Ground-state bootstrap of a Kerr oscillator and one linear mode with one- and two-photon driving

Bosonic modes a and b have, with no cut-off on the number of quanta,
  H = a†²a² − 0.25(a†² + a²) + b†b − (b† + b) + 0.5(a†²b + b†a²) − (a†b + b†a).
Bound its lowest eigenvalue E₀ on both sides.

Bounds, including derived ones, are rounded outwards (lower ones down, upper ones up). Widths and growth factors come from the printed numbers, and keep two significant digits.

Means are taken in a ground state, averaged over complex conjugation, so they are real. The equations of motion are
  [a, H] = 2a†a² + a†b − 0.5a† − b
  [b, H] = 0.5a² − a + b − 1
Stationarity, ⟨[O, H]⟩ = 0, gives
  O = a: 2⟨a†a²⟩ + ⟨b†a⟩ − 0.5⟨a⟩ − ⟨b⟩ = 0
  O = b: 0.5⟨a²⟩ − ⟨a⟩ + ⟨b⟩ − 1 = 0
  O = a²: 4⟨a†a³⟩ + 2⟨a†ab⟩ + 2⟨a²⟩ − ⟨a†a⟩ − 2⟨ab⟩ + ⟨b⟩ − 0.5 = 0
  O = a†b: −2⟨a†b†a²⟩ + 0.5⟨a†a²⟩ − ⟨b†ab⟩ − ⟨a†a⟩ + 0.5⟨ab⟩ + ⟨b†a⟩ + ⟨b†b⟩ − ⟨a⟩ = 0
  O = ab: 2⟨a†a²b⟩ + 0.5⟨a³⟩ + ⟨b†²a⟩ − ⟨a²⟩ + ⟨ab⟩ − 0.5⟨b†a⟩ − ⟨b²⟩ − ⟨a⟩ = 0
No operator lowers the ground energy, so ⟨O†[H, O]⟩ ≥ 0:
  O = a: −2⟨a†²a²⟩ − ⟨b†a²⟩ + 0.5⟨a²⟩ + ⟨b†a⟩ ≥ 0
  O = a†: 2⟨a†²a²⟩ + ⟨b†a²⟩ − 0.5⟨a²⟩ + 4⟨a†a⟩ − ⟨b†a⟩ ≥ 0
  O = b: −0.5⟨b†a²⟩ + ⟨b†a⟩ − ⟨b†b⟩ + ⟨b⟩ ≥ 0
  O = b†: 0.5⟨b†a²⟩ − ⟨b†a⟩ + ⟨b†b⟩ − ⟨b⟩ + 1 ≥ 0
  O = a†a: −2⟨b†a²⟩ + ⟨a²⟩ + ⟨b†a⟩ ≥ 0
  O = a†b: 2⟨a†²b†a²b⟩ − 0.5⟨a†b†a³⟩ + ⟨b†²a²b⟩ + ⟨a†b†a²⟩ − 0.5⟨b†a²b⟩ + 3⟨a†b†ab⟩ − ⟨b†²ab⟩ − 0.5⟨b†a²⟩ + ⟨a†ab⟩ + ⟨b†a⟩ − ⟨b†b⟩ + ⟨b⟩ ≥ 0

For a short certificate, H equals −2.9 + v†Gv, where the positive pivots of G's Gaussian elimination show that it is a sum of squares:
  v = (a², b, a†a, b†, a, a†, 1), G = [0.4633, 0.5, 0, 0, −0.5774, 0, −0.3849; 0.5, 0.96461, −0.1283, 0, −1.015, −0.09563, −0.7234; 0, −0.1283, 0.5367, 0.1283, 0.48882, 0.08858, −0.9651; 0, 0, 0.1283, 0.03539, 0.09563, 0.015, −0.2766; −0.5774, −1.015, 0.48882, 0.09563, 1.36219, 0.1349, −0.029; 0, −0.09563, 0.08858, 0.015, 0.1349, 0.03131, −0.05958; −0.3849, −0.7234, −0.9651, −0.2766, −0.029, −0.05958, 2.8333], pivots ≈ 0.46, 0.43, 0.50, 0.0023, 0.0056, 0.0016, 0.030
So E₀ ≥ −2.9.

By themselves, squares O†O with O above weight 2 add nothing, since their leading terms can't cancel. They count in the rows that impose both ⟨O†O⟩ ≥ 0 and ⟨O†[H, O]⟩ ≥ 0. The weights are 1 for a and 2 for b. The table has the least and greatest ⟨H⟩ that the constraints allow, for all O up to a weight, from exactly checked semidefinite duals. The width between them is relative to 0.627, the best upper bound's gain over the best coherent state, whose energy is about −2.125.

constraints | free moments | lower | upper | width | seconds
squares only | 16 | −2.763 | none | — | 0.02
both, weight 2 | 15 | −2.763 | −0.725 | 3.3 | 0.05
both, weight 3 | 38 | −2.7559 | −1.828 | 1.5 | 0.4
both, weight 4 | 66 | −2.7520638 | −2.751985 | 1.3×10⁻⁴ | 0.8
both, weight 5 | 115 | −2.752059851 | −2.752059760 | 1.5×10⁻⁷ | 6

A trial state with 30 oscillator states a mode gives E₀ ≤ −2.752059838. With constraints left out at weight 4, each bound's distance from the opposite end of the best interval, [−2.752059851, −2.752059838], grows by the factor in brackets:

restriction | lower | upper
O above weight 2 only annihilates | −2.7563 (×1100) | −2.726 (×350)
O above weight 2 has at most one creation operator | −2.75218 (×30) | −2.75159 (×6.3)
no O above weight 2 mixes modes | −2.7603 (×2100) | −2.383 (×4900)
⟨O†[H, O]⟩ ≥ 0 only to weight 3, stationarity kept | −2.75231 (×63) | −2.740 (×160)
⟨O†O⟩ only to weight 3 | −2.7540 (×490) | −2.734 (×240)

With ⟨H⟩ at most the trial state's energy, the constraints bound other means, beside uncertified values.

mean of | certified at weight 4 | an optimum with squares only
a†a | [0.96162, 0.96164] | 0.97
b†b | [3.05680, 3.05685] | 3.05
a†²a² | [0.36645, 0.36649] | 0.35
a† + a | [1.45826, 1.45828] | 1.42
a†² + a² | [−0.02990, −0.02986] | −0.083
a†b + b†a | [2.77474, 2.77478] | 2.78
a†b† + ab | [2.17332, 2.17338] | 2.06
a†b†ab | [2.66185, 2.66191] | not fixed

The best coherent state, rounded to a = 0.7 and b = 1.5, gives E₀ ≤ −2.119. The ratio ⟨a†²a²⟩/⟨a†a⟩² is in [0.3962, 0.3964], so the number distribution is narrower than Poisson's. The variance of a + a† is in [0.7667, 0.7669], below the vacuum's 1. The covariance of a†a and b†b is negative, in [−0.27774, −0.27757].